A one-dimensional cluster ABCD with contact forces

The real line holds one particle A of mass 1, one particle B of mass 9, one particle C of mass 3 and one particle D of mass 9. H = Σpᵢ²/2mᵢ + Σgᵢⱼδ(xᵢ − xⱼ) over six pairs (ħ = 1), where g(AB) = 1, g(AC) = −2, g(AD) = −3, g(BC) = −3, g(BD) = −4 and g(CD) = −2. Is ABCD stable, and where is the bottom E of its spectrum?

Decimal bounds, including those on the margin of stability, are rounded outwards (lower ones down, upper ones up). Percentages come from the printed bounds.

A pair of reduced mass μ has the cusp exp(−κ|x|), with κ = −μg: κ(AB) = −1 × 9/10 = −9/10, κ(AC) = 2 × 3/4 = 3/2, κ(AD) = 3 × 9/10 = 27/10, κ(BC) = 3 × 9/4 = 27/4, κ(BD) = 4 × 9/2 = 18 and κ(CD) = 2 × 9/4 = 9/2. So AC is bound at −½ × 3/2 × 2 = −3/2, AD is bound at −½ × 27/10 × 3 = −81/20, BC is bound at −½ × 27/4 × 3 = −81/8, BD is bound at −½ × 18 × 4 = −36 and CD is bound at −½ × 9/2 × 2 = −9/2.

Hall–Post: the internal kinetic energy is the sum of the pairs' relative ones with weights (mᵢ + mⱼ)/22, and each weight divides that pair's energy. Dropping the AB repulsion leaves E ≥ −(3/2)/(2/11) − (81/20)/(5/11) − (81/8)/(6/11) − 36/(9/11) − (9/2)/(6/11) = −35189/400 = −87.9725.

Barta: E is at least the least Hψ/ψ of any positive ψ. The product ψ of the six cusps cancels every δ, and decays in each gap at the rate a = Σκ of the pairs spanning it. With vᵢ = −∂ᵢ ln ψ/mᵢ, the twelve orderings up to reflection have
ordering | a | v | Hψ/ψ = −Σ½mv² | probability, rounded to sum to 1
ABCD | 33/10, 579/20, 126/5 | −33/10, −57/20, 5/4, 14/5 | −3981/50 | 0.0745
ABDC | 33/10, 579/20, 51/4 | −33/10, −57/20, 9/5, 17/4 | −8367/100 | 0.1472
ACBD | 33/10, 261/20, 126/5 | −33/10, −13/4, −27/20, 14/5 | −6477/100 | 0.1652
ACDB | 33/10, 261/20, 477/20 | −33/10, −13/4, −6/5, 53/20 | −5937/100 | 0.1745
ADBC | 33/10, 231/10, 51/4 | −33/10, −11/5, 23/20, 17/4 | −6027/100 | 0.1844
ADCB | 33/10, 231/10, 477/20 | −33/10, −11/5, −1/4, 53/20 | −1473/25 | 0.0986
BACD | 477/20, 579/20, 126/5 | −53/20, −51/10, 5/4, 14/5 | −8223/100 | 0.0103
BADC | 477/20, 579/20, 51/4 | −53/20, −51/10, 9/5, 17/4 | −2157/25 | 0.0204
BCAD | 477/20, 231/10, 126/5 | −53/20, 1/4, −21/10, 14/5 | −3459/50 | 0.0129
BDAC | 477/20, 261/20, 51/4 | −53/20, 6/5, 3/10, 17/4 | −3261/50 | 0.0452
CABD | 51/4, 261/20, 126/5 | −17/4, −3/10, −27/20, 14/5 | −3531/50 | 0.0427
CBAD | 51/4, 231/10, 126/5 | −17/4, −23/20, −21/10, 14/5 | −7053/100 | 0.0241
The least value, in BADC, proves E ≥ −2157/25 = −86.2800. The probabilities go as 1/Πa, and averaging with their unrounded values gives E ≤ −67.3922.

The v need not be a gradient. Squaring ∂ᵢ + mᵢvᵢ proves E ≥ −max Σ½mv² whenever the separation speeds of two neighbours, before and after their exchange, add up to at least −2g: −2 for AB, 4 for AC, 6 for AD, 6 for BC, 8 for BD and 4 for CD. The optimum rounds to this, with v reversed and negated in mirror images.
ordering | v | Σ½mv²
ABCD | −3.11, −2.6, 0.9, 2.64 | 67.83425
ABDC | −3.01, −2.56, 1.6, 3.86 | 67.89065
ACBD | −3.79, −3.65, −1.15, 2.78 | 67.89485
ACDB | −3.99, −3.38, −1.25, 2.82 | 67.9137
ADBC | −3.61, −2.41, 1.43, 4.17 | 67.9379
ADCB | −3.97, −2.28, −0.41, 2.85 | 68.07665
BACD | −2.35, −4.86, 0.88, 2.59 | 68.0091
BADC | −2.3, −4.75, 1.54, 3.83 | 67.7618
BCAD | −2.67, 0.2, −1.54, 2.77 | 67.8539
BDAC | −2.73, 1.19, 0.9, 4.29 | 67.92165
CABD | −4.16, −0.3, −1.33, 2.75 | 67.9947
CBAD | −4.23, −1.1, −2.07, 2.73 | 67.96485
In ADBC, for instance, AD has 1.2 + 4.8 = 6 with DABC, DB has 3.84 + 4.16 = 8 with ABDC and BC has 2.74 + 3.26 = 6 with ADCB. Hence E ≥ −68.07665.

For an upper bound, let the rate in a gap depend freely on the two groups that it separates: a = 3.5 for A–BCD, 24.4 for B–ACD, 12.5 for C–ABD, 25 for D–ABC, 27.8 for AB–CD, 13.6 for AC–BD and 23.9 for AD–BC.
ordering | probability | v | Σ½mv² | contacts Σga
ABCD | 0.0785 | −3.5, −2.7, 14/15, 25/9 | 74.96 | 3.5 − 83.4 − 50 = −129.9
ABDC | 0.1570 | −3.5, −2.7, 1.7, 25/6 | 77.98 | 3.5 − 111.2 − 25 = −132.7
ACBD | 0.1605 | −3.5, −101/30, −19/15, 25/9 | 65.07 | −7 − 40.8 − 100 = −147.8
ACDB | 0.1644 | −3.5, −101/30, −1.2, 122/45 | 62.68 | −7 − 27.2 − 97.6 = −131.8
ADBC | 0.1826 | −3.5, −34/15, 19/15, 25/6 | 62.51 | −10.5 − 95.6 − 37.5 = −143.6
ADCB | 0.0936 | −3.5, −34/15, −1/6, 122/45 | 62.36 | −10.5 − 47.8 − 73.2 = −131.5
BACD | 0.0113 | −122/45, −3.4, 14/15, 25/9 | 74.88 | 24.4 − 55.6 − 50 = −81.2
BADC | 0.0225 | −122/45, −3.4, 1.7, 25/6 | 77.90 | 24.4 − 83.4 − 25 = −84
BCAD | 0.0131 | −122/45, 1/6, −1.1, 25/9 | 68.44 | −73.2 − 47.8 − 75 = −196
BDAC | 0.0460 | −122/45, 1.2, 1.1, 25/6 | 66.20 | −97.6 − 40.8 − 25 = −163.4
CABD | 0.0449 | −25/6, −1.1, −19/15, 25/9 | 68.59 | −25 + 13.6 − 100 = −111.4
CBAD | 0.0256 | −25/6, −19/15, −1.1, 25/9 | 68.59 | −37.5 + 23.9 − 75 = −88.6
The unrounded entries give E ≤ −67.6123, and sums of 3, 8 and 24 such functions give −67.6856, −67.7419 and −67.7577 (0.73 s).

Against E ≤ −67.7577, relative gaps are 30% for Hall–Post, 27% for Barta and 0.24% for the unrounded v, whose bound is −67.9205 (20 ms). Dropping the AB repulsion lowers that to −71.011. Uncertified, the optimum's multipliers (and the trial state) give probability 0.179 (0.182) to ADBC, 0.174 (0.166) to ABDC and 0.153 (0.159) to ACBD, the trial state's three likeliest orderings, while ⟨δ⟩ is 2.76 (2.83) for AB, 3.01 (2.95) for AC, 3.27 (3.24) for AD, 9.64 (9.60) for BC, 19.02 (19.01) for BD and 8.89 (8.94) for CD.

The same bound on the fragments gives thresholds of at least −61.0827 for A + BCD, at least −38.1747 for C + ABD, −75/2 for AC + BD, −567/40 for AD + BC, at least −13.1749 for B + ACD, at least −10.8522 for D + ABC and −9/2 for AB + CD. So ABCD is stable, by at least 6.6750, or about 9.9% of |E|.